Ground-state bootstrap of a double well coupled to three harmonic modes

On the whole of ℝ⁴, with ħ = 1, H = ½(p_x² + p_y² + p_z² + p_w²) + V and
  V = 0.5(x² − 1)² + (y − x²/2)² + 2(z − y)² + 0.5(w − x)².
Bound the ground energy E₀ on both sides.

Bounds, including derived ones, are rounded outwards (lower ones down, upper ones up). Widths and growth factors come from the printed numbers, and keep two significant digits.

Expanded, V = 0.75x⁴ − x²y − 0.5x² − xw + 3y² − 4yz + 2z² + 0.5w² + 0.5. The ground state is invariant under (x, w) → (−x, −w). The partial derivatives of V are
  V_x = 3x³ − 2xy − x − w
  V_y = −x² + 6y − 4z
  V_z = −4y + 4z
  V_w = −x + w
Stationarity, ⟨[H, O]⟩ = 0, gives
  O = xp_x: ⟨p_x²⟩ = 3⟨x⁴⟩ − 2⟨x²y⟩ − ⟨x²⟩ − ⟨xw⟩
  O = yp_y: ⟨p_y²⟩ = −⟨x²y⟩ + 6⟨y²⟩ − 4⟨yz⟩
  O = zp_z: ⟨p_z²⟩ = −4⟨yz⟩ + 4⟨z²⟩
  O = wp_w: ⟨p_w²⟩ = −⟨xw⟩ + ⟨w²⟩
  O = p_y: −⟨x²⟩ + 6⟨y⟩ − 4⟨z⟩ = 0
  O = p_z: −4⟨y⟩ + 4⟨z⟩ = 0
So E₀ = ⟨ε⟩, with ε = 2.25x⁴ − 2.5x²y − x² − 2xw + 6y² − 8yz + 4z² + w² + 0.5.

Every state has ⟨O†O⟩ ≥ 0, and the ground state also has ⟨O†[H, O]⟩ ≥ 0, as O cannot lower its energy. For O = ∂_x + W, with a polynomial W, these are ⟨P⟩ ≥ 0 and ⟨N⟩ ≥ 0, where
  P = xV_x + W² − W_x, N = ½V_xx − 2WV_x + 0.5|∇W|², and likewise in the other variables.

From below:
  O = ∂_x + 0.88x − 0.58w: P₁ = 3x⁴ − 2x²y − 0.2256x² − 2.0208xw + 0.3364w² − 0.88
  O = ∂_y + 2.2y − 0.99z − 0.6x²: P₂ = 0.36x⁴ − 3.64x²y + 1.188x²z + 10.84y² − 8.356yz + 0.9801z² − 2.2
  O = ∂_z − 0.99y + 1.7z − 0.35x²: P₃ = 0.1225x⁴ + 0.693x²y − 1.19x²z + 0.9801y² − 7.366yz + 6.89z² − 1.7
  O = ∂_w − 0.58x + 0.79w: P₄ = 0.3364x² − 1.9164xw + 1.6241w² − 0.79
  ε − 0.5P₁ − 0.5P₂ − 0.5P₃ − 0.5P₄ = 0.50875x⁴ − 0.0265x²y + 0.001x²z − 1.0554x² − 0.0314xw + 0.08995y² − 0.139yz + 0.06495z² + 0.01975w² + 3.285
This equals 2.7 + Σ vᵀGv, where the positive pivots of G's Gaussian elimination show that it is a sum of squares:
  v = (z, y, x², 1), G = [0.06495, −0.0695, 0.0005, 0; −0.0695, 0.08995, −0.01325, 0; 0.0005, −0.01325, 0.50875, −0.5347; 0, 0, −0.5347, 0.585], pivots ≈ 0.065, 0.016, 0.50, 0.011
  v = (w, x), G = [0.01975, −0.0157; −0.0157, 0.014], pivots ≈ 0.020, 0.0015
Hence E₀ ≥ 2.7.

Give weight 1 to x and weight 2 to y, z, w and each momentum. Both conditions, for all O up to a total weight, and stationarity, for products of two such O, form a semidefinite program in the moments. Its least and greatest ⟨H⟩ bound E₀, and its duals are checked exactly. The width between the bounds is relative to the zero-point energy, E₀ − min V ≈ 3.24.

constraints | free moments | lower | upper | width | seconds
⟨V⟩ with position moments only | 11 | 0 | none | — | 0.02
weight 2, without ⟨O†[H, O]⟩ ≥ 0 | 8 | 2.75 | none | — | 0.02
weight 2 (10 operators) | 8 | 2.75 | 3.49 | 0.23 | 0.05
weight 3 (18 operators) | 24 | 3.227 | 3.37 | 0.044 | 0.09
weight 4 (54 operators) | 66 | 3.243855 | 3.243938 | 2.6×10⁻⁵ | 1
weight 5 (90 operators) | 176 | 3.24388190 | 3.2438839 | 6.2×10⁻⁷ | 13

Trial states give E₀ ≤ 3.63 (Hartree product) and E₀ ≤ 3.24388283 (20 oscillator states a variable). The bootstrap's upper bound passes the first at weight 2.

With constraints left out at weight 4, each bound's distance from the opposite end of the best interval, [3.24388190, 3.24388283], grows by the factor in brackets:

restriction | lower | upper
no product of two momenta | 3.24294 (×34) | 3.2469 (×54)
⟨O†[H, O]⟩ ≥ 0 only to weight 3, stationarity kept | 3.2365 (×270) | 3.37 (×2200)
⟨O†O⟩ only to weight 3 | 3.24353 (×13) | 3.2466 (×48)
no O of weight 4 acts on y | 3.24346 (×15) | 3.2456 (×31)
no O of weight 4 acts on w | 3.24341 (×17) | 3.2459 (×36)

The same constraints bound other means. The further columns are uncertified.

mean of | certified at weight 4 | a loose optimum at weight 2, without ⟨O†[H, O]⟩ ≥ 0 | Hartree product state
y | [0.25765, 0.25774] | 0.54 | 0.20
z | [0.25765, 0.25774] | 0.54 | 0.20
x² | [0.51531, 0.51548] | 1.07 | 0.40
y² | [0.39045, 0.39049] | 0.59 | 0.24
z² | [0.47668, 0.47672] | 0.68 | 0.29
w² | [0.72529, 0.72548] | 1.18 | 0.50
x²y² | [0.24273, 0.24283] | not fixed | 0.098
z²w² | [0.36508, 0.36520] | not fixed | 0.15
y²w² | [0.30529, 0.30540] | not fixed | 0.12

The covariance of x² and y² is in [0.04144, 0.04163], so they are correlated. O = 0.8x + w + 0.14xy + 0.1xz − 0.09x³ has zero mean, ⟨O[H, O]⟩ ≤ 0.7868 and ⟨O²⟩ ≥ 1.493, so E₁ − E₀ ≤ 0.527 (diagonalization gives 0.520). The variance of z is at least 0.41, so the dipole sum rule makes its polarizability at least 4 × 0.41² ≥ 0.672.